Frustrating spins 1/2 on a 2×4 grid

All 8 sites have spin s = 1/2. H = Σ J Sᵢ·Sⱼ over 10 bonds:
J = 3 on 1–2, 1–5, 2–3, 3–4, 4–8, 6–7
J = −1 on 2–6, 3–7
J = x on 5–6, 7–8
As x rises from 0, bound the first point x* at which the ground state's total spin changes.

Bounds are rounded outwards (lower ones down, upper ones up), and the intercepts and slopes of the states' lines are rounded up.

Write H = A + xB. For x ≤ 0, Lieb–Mattis applies to the sublattices {1,3,7,8} and {2,4,5,6}, of spins 4×1/2 = 2 and 4×1/2 = 2, so S = 0. Let E be the lowest energy with S = 0, and F that of the other 4 sectors. Certified diagonalization (<0.1 s) gives, at x = 0:
S | multiplets | energy ≥ | slope ⟨B⟩ ≤
0 | 14 | −9.832 | 0.095
1 | 28 | −8.367 | 0.126
2 | 20 | −5.537 | 0.428
3 | 7 | −1.357 | 0.494
The one sector left out has energy ≥ 3.999.

Split B into solvable pieces:
  S₅·S₆ ≥ −(1/2)×(1/2 + 1) = −0.75; likewise S₇·S₈
So B ≥ −2×0.75 = −1.5. By Weyl, F ≥ −8.367 − 1.5x while E's state at x = 0 gives E ≤ −9.831 + 0.095x, so x* ≥ 1.464/1.595 ≥ 0.917.

E and F are concave, so they lie above their chords and below their states' lines ⟨A⟩ + x⟨B⟩. The spin holds while one of E's lines is under F's chords, and has changed once one of F's lines is under E's chords.
x = 2: E ≥ −10.051 with line −9.25 − 0.4x, and F ≥ −8.651 (S = 1) with line −7.738 − 0.455x.
  [0, 2] is safe: at worst, where two of E's lines meet at 0.581/0.495, −9.719 < −8.534.

So S = 0 for every x up to 2, and x* is larger, if it exists. Classical spins start to cant near 0.600. Further diagonalization finds a ground state with S = 0 at x = 3, 5 and 10.